Moment hierarchy for the transverse-field Ising antiferromagnet on the trellis lattice with the diagonals of its squares, J = (1, 1, 1, 1), h = 1.5

Spins 1/2 with Pauli matrices X, Y, Z sit on the infinite trellis lattice with the diagonals of its squares. Its 2D cell has two sites (A1, A2), and A1(1,0) is A1 shifted by (1,0) cells. Each cell's seven bonds form four symmetry classes:
class 1, J₁ = 1: A1–A1(1,0), A2–A2(1,0) (making chains)
class 2, J₂ = 1: A1–A2(0,−1), A1–A2(1,−1) (making chains)
class 3, J₃ = 1: A1–A2 (making dimers)
class 4, J₄ = 1: A1–A2(1,0), A1–A2(−1,0) (diagonals, making chains)
H = Σ J ZᵢZⱼ − h Σ Xᵢ counts each bond once, with h = 1.5. Bound the ground-state energy per site, e.

Bounds and proved ranges are rounded outwards (lower ends down, upper ends up), and a tiny safety margin can shift even round values. Gaps and percentages come from the printed numbers.

Let z₁, z₂, z₃, z₄ be the means of ⟨ZZ⟩ over each class and x that of ⟨X⟩ over the sites. Then e = z₁ + z₂ + 0.5 z₃ + z₄ − 1.5 x. A site's X term anticommutes with its half of its bonds, of norm 3.5. Their squares add, so e ≥ −√(1.5² + 3.5²) ≥ −3.8079.

Any state bounds e from above. These repeat a unit along the given cell vectors, perhaps with commuting or disjoint gates on top, so that interval arithmetic can evaluate them on the infinite lattice.
optimized unit | repeated by | e ≤
two unentangled spins | (1,0) (0,1) | −1.875 + 10⁻⁶
two spins with 7 commuting gates exp(−iθSᶻSᶻ), one a bond, in local axes | (1,0) (0,1) | −1.8997
one 16-site cluster | (4,0) (2,−2) | −1.8927
one 16-site cluster joined by four 4-site gates | (3,1) (2,−2) | −1.9008

The matrix ⟨P†Q⟩ over any list of operators is positive semidefinite in every state. A ground state averaged over symmetries keeps its energy, so entries can be equated under translations and 4 point operations, and many vanish or coincide by spin symmetries and time reversal. Optimizing over the remaining entries, or moments, is a semidefinite program, whose dual certificate is verified in interval arithmetic. The list is centred on A1, with 1 included, and reach is the sum of an operator's sites' distances from the centre, in bonds. For example, with A1, A1(1,0), A2(0,−1), A2 as sites 0 to 3, the matrix's real part includes
P \ Q | Z₀ | Z₁ | Z₂ | Z₃ | iY₀
Z₀ | 1 | z₁ | z₂ | z₃ | x
Z₁ | z₁ | 1 | ⟨Z₁Z₂⟩ | z₄ | 0
Z₂ | z₂ | ⟨Z₁Z₂⟩ | 1 | ⟨Z₂Z₃⟩ | 0
Z₃ | z₃ | z₄ | ⟨Z₂Z₃⟩ | 1 | 0
iY₀ | x | 0 | 0 | 0 | 1

rung | operators added (how many) | moments | e ≥ | relative gap to −1.9008 | uncertified z₁, z₂, z₃, z₄, x | seconds
1 | X, Y, Z to reach 1 (24); H's own bond strings to reach 1 (7) | 45 | −2.0698 | 8.9% | −0.38, −0.24, 0.28, −0.61, 0.65 | <0.1
2 | X, Y, Z to reach 2 (66); H's own bond strings to reach 4 (56) | 356 | −2.0201 | 6.3% | −0.54, −0.17, 0.46, −0.63, 0.61 | 0.1
3 | other Pauli strings on bonds to reach 2 (128) | 1256 | −1.9717 | 3.7% | −0.35, −0.20, 0.27, −0.58, 0.65 | 0.9
4 | X, Y, Z to reach 4 (213); H's own bond strings to reach 5 (98); other Pauli strings on bonds to reach 3 (320) | 4391 | −1.9517 | 2.7% | −0.47, −0.14, 0.41, −0.60, 0.63 | 33

Starting from rung 3's −1.9717, each group of operators is either dropped or extended by one shell, and the extensions' gains were used to choose rung 4:
operators | e ≥ if dropped | next reach (how many) | moments | e ≥ if extended
X, Y, Z | −2.0157 | 3 (129) | 1674 | −1.9627
H's own bond strings | −1.9816 | 5 (98) | 1635 | −1.9711
other Pauli strings on bonds | −2.0201 | 3 (320) | 2890 | −1.9606
Dropping other Pauli strings on bonds costs most, 0.0484 or 68% of that rung's gap. Of the extensions that were run, that of other Pauli strings on bonds gains most, 0.0111 or 16% of that rung's gap.

Rung 4 raises the −3.8079 found by hand to −1.9517, with a separate certificate that isn't printed. So −1.9517 ≤ e ≤ −1.9008, which is 0.0258 to 0.0767 below the unentangled state's −1.875. Diagonalizing 16 sites with periods (4,0) (1,−2) gives an uncertified −1.9376. Minimizing and maximizing a mean under rung 3 and e ≤ −1.9008 bounds it too.
symmetry-averaged mean | rung 4, uncertified | best trial state | proved range
z₁ | −0.473 | 0.621 | −0.812 to 0.755
z₂ | −0.144 | −0.663 | −0.785 to 0.011
z₃ | 0.411 | −0.655 | not run
z₄ | −0.596 | −0.666 | not run
x | 0.630 | 0.577 | 0.407 to 0.868
ZZ on A1–A2(−1,−1) (2 steps) | 0.098 | not run | −0.769 to 0.438
ZZ on A1–A1(0,1) (2 steps) | 0.026 | not run | −0.158 to 0.775
ZZ on A1–A2(−2,−1) (3 steps) | −0.251 | not run | −0.809 to 0.378
ZZ on A1–A2(1,−2) (3 steps) | 0.323 | not run | not run
ZZ on A1–A2(−3,−1) (4 steps) | 0.267 | not run | not run

At other values of h, rung 3 and a state with commuting gates, its repeating unit and angles chosen afresh for each row, give these bounds, beside some of the rung's uncertified means:
h | e ≥ | e ≤ | relative gap | x | ZZ on A1–A2(−1,−1)
0 | −1.5001 | −1.4999 | 0.013% | 0.00 | −0.38
0.5 | −1.5443 | −1.5419 | 0.16% | 0.19 | −0.22
1 | −1.6976 | −1.6713 | 1.6% | 0.43 | −0.10
2 | −2.3415 | −2.2584 | 3.7% | 0.81 | 0.05
2.5 | −2.7720 | −2.7254 | 1.7% | 0.90 | 0.04
3.5 | −3.6996 | −3.6796 | 0.54% | 0.95 | 0.03